Boundary terms in a cluster bound for the depleted Kondo model on a chain with triangles, four-rings and four sites per cell at n = 5/4

Spin-½ electrons move on an infinite one-dimensional lattice with sites A, B, C and D in each cell. Each site i of kind C or D also has a localized spin ½, labelled i′. Each cell's bonds, with the far end's cell offset in brackets, are of four types:
  α: A–B
  β: A–D, B–D
  γ: C–D
  δ: A–B(1), B–A(1)
Coordination numbers are 4 for A and B, 1 for C, and 3 for D.

  H = −Σ_bonds t T_ij + Σ_sites J_K S_i·S_i′,

with T_ij = Σ_σ (c†_iσ c_jσ + h.c.), n_i = n_i↑ + n_i↓ and S_i the spin at i. Here t = 1; J_K = 0 on A and B; J_K = 1 on C and D. There are n = 5/4 electrons per site, or 5 per cell, and e is the ground-state energy per site.

Take the clusters I = A0 B0 C0 D0 and II = A0 C0 D0 B1, with sites numbered 1 to 4 in that order. Sites are named by position, so B1 is site B of cell 1. Which equalities between the means of equivalent operators raise their lower bound on e most, starting from equal weights?

Bounds are rounded outwards (lower ones down, upper ones up). Gaps and percentages come from the printed numbers.

Averaging a ground state over the lattice's symmetries keeps its energy and gives equivalent terms equal means. The equivalent sites are A ~ B. So if a cluster operator h has the same total coefficient, for each type of term, as one cell of H − μ Σ n_i, then 4e − 5μ = ⟨h⟩, which is at least the lowest level λ of h over all sectors of particle number and Sᶻ. Each bound has its own best μ, and a cluster's means refer to a mixture of the lowest states of h with the right density. Cluster I has the bonds α 12, β 14 24, γ 34. Cluster II has the bonds β 13, γ 23, δ 14. Equal weights on all their symmetric copies give
  h on I = −T_12 − (1/3)(T_14 + T_24) − 0.2 T_34 + 0.2(S_3·S_3′ + S_4·S_4′) − μ[0.2(n_1 + n_2 + n_3 + n_4)],
  h on II = −(4/3) T_13 − 0.8 T_23 − 2 T_14 + 0.8(S_2·S_2′ + S_3·S_3′) − μ[0.8(n_1 + n_2 + n_3 + n_4)],
and, adding the two λ, e ≥ −2.0919 at μ ≈ 1.17. The largest sector has 104 states. Some of the means that should agree are (uncertified)
  S_3·S_3′ in I −0.100, S_2·S_2′ in II −0.426;
  S_4·S_4′ in I −0.498, S_3·S_3′ in II −0.158;
  T_14 in I 0.325, T_13 in II 0.981;
  T_34 in I 0.774, T_23 in II 0.921;
  n_1 in I 0.962, n_1 in II 1.007, n_4 in II 1.199;
  n_3 in I 1.765, n_2 in II 1.380;
  n_4 in I 1.311, n_3 in II 1.414.

Upper bounds come from trial states. Uncorrelated sites, filled at random so as to minimize just the on-site terms, have energy −0.375. A Fermi sea among frozen local spins (hardly any net spin) gives e ≤ −1.3756. Matrix-product states of bond dimension 16, 40 and 100 give e ≤ −1.3098, −1.3665 and −1.3938. A gap is the distance from a lower bound to −1.3938, relative to the energy −0.375 + 1.3938 = 1.0188 gained over the uncorrelated sites.

If operators F and G are equivalent in the lattice, a multiple of F − G may be added to h, and the best one forces ⟨F⟩ = ⟨G⟩. Below, operators are averaged over the permutations generated by (1 2) in I. We write d_i = n_i↑ n_i↓, X_ij = Σ_σ (c†_iσ c_jσ + h.c.) n_i,−σ, S_ij = ½ c†_i σ c_j + h.c. (σ being the Pauli matrices) and R_kij = c†_k↑ c†_k↓ (c_i↓ c_j↑ + c_j↓ c_i↑) + h.c. For the five types of operator whose means disagree most, among simple ones on up to three orbitals, imposing just the most violated relation gives
  n_2 S_3·S_3′ in II − n_3 S_4·S_4′ in I, with mean 0.687: e ≥ −2.0860;
  n_2 T_13 in II − n_3 T_14 in I, with mean 0.679: e ≥ −2.0774;
  T_13 in II − T_14 in I, with mean 0.656: e ≥ −2.0694;
  n_4 S_3·S_3′ in I − n_3 S_2·S_2′ in II, with mean 0.534: e ≥ −2.0861;
  n_4 d_3 in I − n_3 d_2 in II, with mean 0.483: e ≥ −2.0891.
Each step below makes such trials and keeps the best, reoptimizing all coefficients. An arrow is a translation, and ~ another symmetry.
step | F | G | their sites | ⟨F⟩, ⟨G⟩ before | both after | lower bound | its rise as a share of the starting gap
1 | T_13 in II | T_14 in I | A0 D0 → A0 D0 | 0.981, 0.325 | 0.860 | −2.0694 | 3.2%
2 | n_1 n_3 in II | n_1 n_4 in I | A0 D0 → A0 D0 | 1.443, 0.508 | 1.158 | −2.0243 | 6.5%
3 | S_4′·S_14 in I | S_3′·S_13 in II | D0 A0 → D0 A0 | 0.373, −0.062 | 0.020 | −2.0105 | 2.0%
4 | X_21 in II | X_31 in I | C0 A0 → C0 A0 | −0.001, −0.364 | −0.175 | −1.9961 | 2.1%
5 | n_3 S_4·S_4′ in I | n_2 S_3·S_3′ in II | C0 D0 → C0 D0 | −0.018, −0.747 | −0.473 | −1.9828 | 1.9%
6 | X_32 in II | X_43 in I | D0 C0 → D0 C0 | 0.903, 0.386 | 0.834 | −1.9777 | 0.7%
7 | n_4 in II | n_1 in II | B1 ~ A0 | 1.165, 0.856 | 0.994 | −1.9648 | 1.8%
8 | S_2′·S_12 in II | S_3′·S_13 in I | C0 A0 → C0 A0 | 0.015, −0.103 | −0.018 | −1.9623 | 0.4%
9 | S_2′·S_23 in II | S_3′·S_34 in I | C0 D0 → C0 D0 | 0.429, 0.189 | 0.350 | −1.9578 | 0.6%
10 | n_1 n_2 in II | n_1 n_3 in I | A0 C0 → A0 C0 | 1.634, 1.582 | 1.616 | −1.9570 | 0.1%
11 | n_4 d_3 in I | n_3 d_2 in II | D0 C0 → D0 C0 | 0.738, 0.696 | 0.718 | −1.9553 | 0.2%
12 | n_3 T_14 in I | n_2 T_13 in II | C0 A0 D0 → C0 A0 D0 | 0.553, 0.531 | 0.544 | −1.9548 | 0.1%
13 | n_2 S_1·S_3′ in II | n_3 S_1·S_4′ in I | C0 A0 D0 → C0 A0 D0 | −0.018, −0.036 | −0.035 | −1.9545 | 0.04%
14 | n_1 S_4·S_4′ in I | n_1 S_3·S_3′ in II | A0 D0 → A0 D0 | −0.405, −0.418 | −0.415 | −1.9540 | 0.1%
15 | R_312 in II | R_413 in I | D0 A0 C0 → D0 A0 C0 | 0.014, 0.003 | 0.003 | −1.9536 | 0.1%

At step 2 the largest mismatch, 1.554 between n_1 n_2 n_3 in II and n_1 n_3 n_4 in I, would have gained 0.0236, against 0.0451 for the one kept. Steps 2, 3, 4, 5, 6, 8, 9, 10, 11, 12, 13, 14 and 15 bring in operators that h did not contain. Rounded to three decimals, the final certificate, at μ = 1.319, adds to h
  1.523(T_13 in II − T_14 in I) + 0.568(n_1 n_3 in II − n_1 n_4 in I) + 0.406(S_4′·S_14 in I − S_3′·S_13 in II) + 0.159(X_21 in II − X_31 in I) + 0.033(n_3 S_4·S_4′ in I − n_2 S_3·S_3′ in II) + 0.154(X_32 in II − X_43 in I) + 0.65(n_4 in II − n_1 in II) + 0.169(S_2′·S_12 in II − S_3′·S_13 in I) + 0.124(S_2′·S_23 in II − S_3′·S_34 in I) + 0.294(n_1 n_2 in II − n_1 n_3 in I) + 0.136(n_4 d_3 in I − n_3 d_2 in II) + 0.348(n_3 T_14 in I − n_2 T_13 in II) + 0.166(n_2 S_1·S_3′ in II − n_3 S_1·S_4′ in I) + 0.372(n_1 S_4·S_4′ in I − n_1 S_3·S_3′ in II) + 0.322(R_312 in II − R_413 in I).
With 0, 1, 2, … electrons the lowest levels are about 0.00, −2.66, −4.97, −5.25, −5.316, −5.316, −5.316, −5.288, −5.286 on I; 0.00, −3.28, −6.38, −8.20, −9.093, −9.094, −9.094, −7.44, −5.27 on II. The proved minima give e ≥ [−5.3157 − 9.0937 + 1.319 × 5]/4 = −1.9536.

Optimizing the weights of H's terms imposes 8 relations and gives −1.9796. Whole families (on any orbitals, primed or not), with P_ij = c†_i↑ c†_i↓ c_j↓ c_j↑ + h.c. and Y_ij = Σ_σ (c†_iσ c_jσ + h.c.)(n_i,−σ − n_j,−σ)², add to that:
family | more relations | lower bound | share of that gap closed
+ S_k·S_ij | 9 | −1.9546 | 4.3%
+ X_ij | 7 | −1.9652 | 2.5%
+ d_k T_ij | 3 | −1.9690 | 1.8%
+ n_k T_ij | 3 | −1.9691 | 1.8%
+ d_k S_i·S_j | 18 | −1.9698 | 1.7%
+ n_k S_i·S_j | 18 | −1.9707 | 1.5%
+ T_ij | 1 | −1.9719 | 1.3%
+ Y_ij | 3 | −1.9755 | 0.7%
+ S_i·S_j | 8 | −1.9759 | 0.6%
+ n_i d_j | 7 | −1.9766 | 0.5%
+ R_kij | 3 | −1.9769 | 0.5%
+ d_i d_j | 3 | −1.9775 | 0.4%
+ n_i n_j | 3 | −1.9778 | 0.3%
+ P_ij | 3 | −1.9792 | 0.1%
+ the families on up to two orbitals together | 39 | −1.9609 | 3.2%
+ the families on up to three orbitals together | 94 | −1.9531 | 4.5%
The first eight families' largest mismatches at the optimized weights are S_4′·S_14 in I 0.231 against S_3′·S_13 in II −0.001; X_21 in II 0.002 against X_31 in I −0.243; d_3 T_12 in II −0.080 against d_4 T_13 in I −0.231; n_3 T_12 in II −0.083 against n_4 T_13 in I −0.494; d_2 S_1·S_3′ in II −0.00001 against d_3 S_1·S_4′ in I −0.031; n_4 S_3·S_4′ in I −0.238 against n_3 S_2·S_3′ in II −0.315; T_12 in II 0.002 against T_13 in I −0.263; Y_12 in II 0.001 against Y_13 in I −0.128.
The families d_i and n_k n_i n_j, with five relations in all, gain next to nothing alone and have no row. The last row took 2 s from a warm start, and the 15 chosen relations reach 99.6% of its gain over their starting point.

The gap 0.5593 of the best bound splits among the terms of H by the difference of their uncertified means:
term | coefficient per site | mean in the bound | in the best trial state | part of the gap
S_i·S_i′ on C | 0.25 | −0.1746 | −0.2498 | −0.019
S_i·S_i′ on D | 0.25 | −0.4262 | −0.1805 | 0.061
T_ij on α bonds | −0.25 | 1.9470 | 0.5763 | 0.343
T_ij on β bonds | −0.5 | 0.2549 | 0.8392 | −0.292
T_ij on γ bonds | −0.25 | 0.8606 | 1.2698 | −0.102
T_ij on δ bonds | −0.5 | 1.9470 | 0.8102 | 0.568

Result: −1.9531 ≤ e ≤ −1.3938, a gap of 55%. The lower bound comes from adding the families on up to three orbitals together, by a separate certificate that is not shown. The best mean-field energy found, −1.3756, is too high by 0.0182 to 0.5775.